The best order of 4 unequal ions in a quartic well

4 classical particles move on the x axis: 1 of kind A (charge q = 2, trap energy 0.5x⁴), 1 of kind B (charge q = 3, trap energy 0.75x⁴), 1 of kind C (charge q = 4, trap energy x⁴) and 1 of kind D (charge q = 6, trap energy 1.5x⁴). A pair at distance r adds qq′/r. Find the order in the ground state, and enclose its energy E₀.

Bounds, including the cost of other orders, are rounded outwards (lower ones down, upper ones up), and the closest rival's energy down and its slack up. Percentages come from the printed bounds.

In a fixed order each pair energy is convex in x′ − x, so it lies above its tangent at trial positions, a constant force qq′/r². The particles then decouple. With G the net force on one from the others, minimizing qx⁴/4 − Gx gives E ≥ E_trial − Σ [qx⁴/4 − Gx + ¾(G⁴/q)^(1/3)] for that whole order. Take CBAD at −1.601, −0.582, 0.305, 1.413. For each later particle, a row gives the distance, the pair energy and the force on that particle.
C₁ | 1.019, 11.7763, 11.5567 | 1.906, 4.1973, 2.2021 | 3.014, 7.9628, 2.642
B₂ | 0.887, 6.7644, 7.6261 | 1.995, 9.0226, 4.5226
A₃ | 1.108, 10.8303, 9.7747
particle | G | qx³ | slack
C₁ | −16.4008 | −16.4147 | 3.2×10⁻⁶
B₂ | −0.592 | −0.5914 | 5.7×10⁻⁸
A₃ | 0.0535 | 0.0567 | 9.6×10⁻⁶
D₄ | 16.9393 | 16.9269 | 2.1×10⁻⁶
The rows' pair energies sum to 23.9364 + 15.787 + 10.8303, and the trap adds 12.6398. The minimum for CBAD is therefore in [63.1934, 63.1935].

trial for CBAD | lower | upper | gap/E₀
equal spacing 1 from −1.6, matched to the equilibrium | 56.0 | 63.5 | 12%
equilibrium rounded to 0.1 | 62.81 | 63.21 | 0.63%
equilibrium rounded to 0.01 | 63.094 | 63.195 | 0.16%
equilibrium rounded to 0.001 | 63.193412 | 63.193427 | 2.4×10⁻⁵%

The closest rival, CABD, taken at −1.6, −0.7, 0.17, 1.42, has the unbalanced forces 0.0457, −0.0345, 0.2226, −0.3583, so it can't go below its energy less its slack, 63.345 − 0.039 = 63.306. Certifying all 12 orders (up to reflection) at their equilibria, in interval arithmetic, took 0.01 s.
rank | order | spacings | E, at least
1 | CBAD | 1.02, 0.89, 1.11 | 63.193423
2 | CABD | 0.90, 0.87, 1.24 | 63.344
3 | BCAD | 1.00, 1.00, 1.12 | 63.401
4 | ACBD | 0.88, 1.11, 1.27 | 63.523
5 | BACD | 0.80, 0.95, 1.37 | 63.920
6 | ABCD | 0.79, 1.08, 1.39 | 63.947
7 | ADBC | 1.04, 1.33, 1.06 | 64.086
8 | ADCB | 1.05, 1.47, 1.03 | 64.40
9 | BDAC | 1.18, 1.18, 0.93 | 64.44
10 | ACDB | 0.90, 1.45, 1.19 | 64.78
11 | BADC | 0.82, 1.15, 1.33 | 64.91
12 | ABDC | 0.81, 1.29, 1.33 | 65.00
The first equilibrium's energy is at most 63.193424. So 63.193423 ≤ E₀ ≤ 63.193424, and the ground state is CBAD. Any inequivalent order costs at least 0.15 more, about 0.24% of E₀.